Closed-form bounds for [4]rhombene in the Hubbard model

The molecule is C₄₈H₁₈, with the SMILES c1cc2cc3cc4ccc5cc6cc7cccc8cc9cc%10ccc%11cc%12cc(c1)c2c1c3c2c4c5c3c6c(c78)c9c4c%10c%11c(c%121)c2c34. Its 48 carbons, numbered in that order, have one π orbital each, and the 63 bonds are 1–2–…–30, 31–32–…–40, 41–42–43–44–45–46, 47–48, 1–30, 3–31, 5–33, 7–35, 10–36, 12–38, 14–40, 18–40, 20–41, 22–43, 25–44, 27–46, 29–31, 32–46, 34–47, 37–48, 39–41, 42–48 and 45–47. The Hamiltonian is H = −t Σ hᵢⱼ + U Σ nᵢ↑nᵢ↓, where hᵢⱼ = Σσ (c†ᵢσ cⱼσ + h.c.) hops along a bond. Here t = 1 and U = 6, so energies are in units of t.

We bracket E₀, the lowest energy of this finite lattice model with 48 π electrons, from the bond graph and its spectrum. Working figures are rounded, while bounds come from interval arithmetic.

Bounds are rounded outwards (lower ones down, upper ones up), and working figures to the nearest. Gaps and percentages come from the printed bounds.

The graph is bipartite, with the 24 atoms 1, 3, 5, 7, 9, 11, 13, 15, 17, 19, 21, 23, 25, 27, 29, 32, 34, 36, 38, 40, 41, 43, 45 and 48 on one sublattice and 24 on the other, so by Lieb's theorem the ground state has spin 0. Its adjacency matrix A has no zero eigenvalues, and the eigenvalues are ±x, with x = 2.80791, 2.59822, 2.46550, 2.35902, 2.12580, 2.06309, 2, 1.81721, 1.72111, 1.58407, 1.48965, 1.47369, 1.35289, 1.23762, 1.15779, 1.13118, 1 (three times), 0.84584, 0.79800, 0.60715, 0.27060 and 0.07111. Dropping the repulsion gives E₀ ≥ −2Σx ≥ −69.955.

At half filling the repulsion equals 3Σ(nᵢ − 1)². Give each atom all of its repulsion and half of each hop. Its d neighbours act as one orbital with hopping √d/2, so that star's lowest energy is 1.5 − √(2.25 + d). With 18 of degree 2 and 30 of degree 3, E₀ ≥ −18×0.5616 − 30×0.7913 = −33.8478.

Langer and Mattis's bound splits H − 72 by spin, into two copies of Tσ + 1.5Σsᵢ(nᵢσ − ½), where Tσ is one spin's hopping and sᵢ = 2nᵢ,−σ − 1 = ±1 is conserved. With s the diagonal matrix of those signs, each is at least −½tr√(A² + 2.25 − 1.5(As + sA)). Changing sign on one sublattice reverses only the last term, so by concavity it can be dropped:
E₀ ≥ 72 − tr√(A² + 2.25) ≈ 72 − 2(3.1835 + 3.0001 + 2.8859 + 2.7955 + 2.6017 + 2.5508 + 2.5000 + 2.3563 + 2.2830 + 2.1816 + 2.1140 + 2.1028 + 2.0200 + 1.9447 + 1.8949 + 1.8787 + 3×1.8028 + 1.7220 + 1.6991 + 1.6182 + 1.5242 + 1.5017) = −31.5342, and the certified bound is E₀ ≥ −31.535.

Counting closed walks avoids the eigenvalues. From tr A² = 126, Jensen's inequality gives E₀ ≥ 72 − 48√(21/8 + 2.25) ≥ −33.982. The graph has 63 bonds, 108 two-bond paths, 186 three-bond paths, 30 three-armed stars and 16 6-cycles, so tr A⁴ = 2×63 + 4×108 = 558 and tr A⁶ = 2×63 + 12×108 + 6×186 + 12×30 + 12×16 = 3090. The Gauss rule with these moments of y = x² has nodes at the roots of 303y² − 2167y + 2166, 1.2013 and 5.9505, with weights 33.6109 and 14.3891. It can only overestimate √(y + 2.25), whose fourth derivative is negative, so E₀ ≥ −31.647, which recovers 95% of the 2.447 that Jensen lost.

For upper bounds, let the two spins fill the negative levels of −A with opposite staggered potentials ±Δ. At Δ = 2.6, with ω = √(x² + Δ²), each eigenvalue ±x contributes −x²/ω to the hopping energy and Δ/ω to the total staggered moment.

x | eigenvalues | ω | x²/ω | Δ/ω
2.80791 | 2 | 3.8268 | 2.0603 | 0.6794
2.59822 | 2 | 3.6757 | 1.8366 | 0.7073
2.46550 | 2 | 3.5831 | 1.6965 | 0.7256
2.35902 | 2 | 3.5107 | 1.5851 | 0.7406
2.12580 | 2 | 3.3584 | 1.3456 | 0.7742
2.06309 | 2 | 3.3191 | 1.2824 | 0.7833
2.00000 | 2 | 3.2802 | 1.2194 | 0.7926
1.81721 | 2 | 3.1721 | 1.0410 | 0.8196
1.72111 | 2 | 3.1180 | 0.9500 | 0.8339
1.58407 | 2 | 3.0445 | 0.8242 | 0.8540
1.48965 | 2 | 2.9965 | 0.7405 | 0.8677
1.47369 | 2 | 2.9886 | 0.7267 | 0.8700
1.35289 | 2 | 2.9309 | 0.6245 | 0.8871
1.23762 | 2 | 2.8795 | 0.5319 | 0.9029
1.15779 | 2 | 2.8461 | 0.4710 | 0.9135
1.13118 | 2 | 2.8354 | 0.4513 | 0.9170
1.00000 | 6 | 2.7857 | 0.3590 | 0.9333
0.84584 | 2 | 2.7341 | 0.2617 | 0.9510
0.79800 | 2 | 2.7197 | 0.2341 | 0.9560
0.60715 | 2 | 2.6699 | 0.1381 | 0.9738
0.27060 | 2 | 2.6140 | 0.0280 | 0.9946
0.07111 | 2 | 2.6010 | 0.0019 | 0.9996

The hopping energy is −38.2556, and the moment per atom is m = 0.86432. Each atom's double occupancy is (1 − mᵢ²)/4, and uneven moments only lower the total, so this spin-density wave's repulsion is at most 72(1 − m²) ≈ 18.2125, and E₀ ≤ −20.043. A self-consistent unrestricted determinant reaches −20.080, with |n↑ − n↓| = 0.89 (1, 2, 4, 6, 8, 9, 11, 13, 15, 16, 17, 19, 21, 23, 24, 26, 28, 30), 0.85 (31, 40) and 0.84 (3, 5, 7, 10, 12, 14, 18, 20, 22, 25, 27, 29, 32, 33, 34, 35, 36, 37, 38, 39, 41, 42, 43, 44, 45, 46, 47, 48) on the atoms in brackets.

A product of singlets puts the six-electron ground state on the hexagons {1, 2, 3, 29, 30, 31}, {7, 8, 9, 10, 35, 36}, {14, 15, 16, 17, 18, 40}, {22, 23, 24, 25, 43, 44}, {32, 33, 34, 45, 46, 47} and {37, 38, 39, 41, 42, 48} (at most −2.6485 each) and the two-electron one on 5–6, 12–13, 20–21 and 27–28 (3 − √13 = −0.6056 each), and leaves one electron on each of atoms 4, 11, 19 and 26. The other 23 bonds average to zero, so E₀ ≤ −18.313.

With the unrestricted determinant, −31.535 ≤ E₀ ≤ −20.080, a gap of 57% of that state's binding energy from separate atoms. Redoing the closed-form constructions at other U, with Δ retuned (to 0, the free determinant, for U ≤ 1), gives:

U | E₀ ≥ | ≤ spin-density wave | ≤ product of singlets | gap to the best of these
0.5 | −64.413 | −63.954 | −50.713 | 0.72%
1 | −59.547 | −57.954 | −45.852 | 2.7%
2 | −51.345 | −46.063 | −37.400 | 11%
4 | −39.464 | −28.572 | −25.325 | 38%
8 | −26.005 | −15.330 | −14.177 | 70%
16 | −14.814 | −7.820 | −7.346 | 89%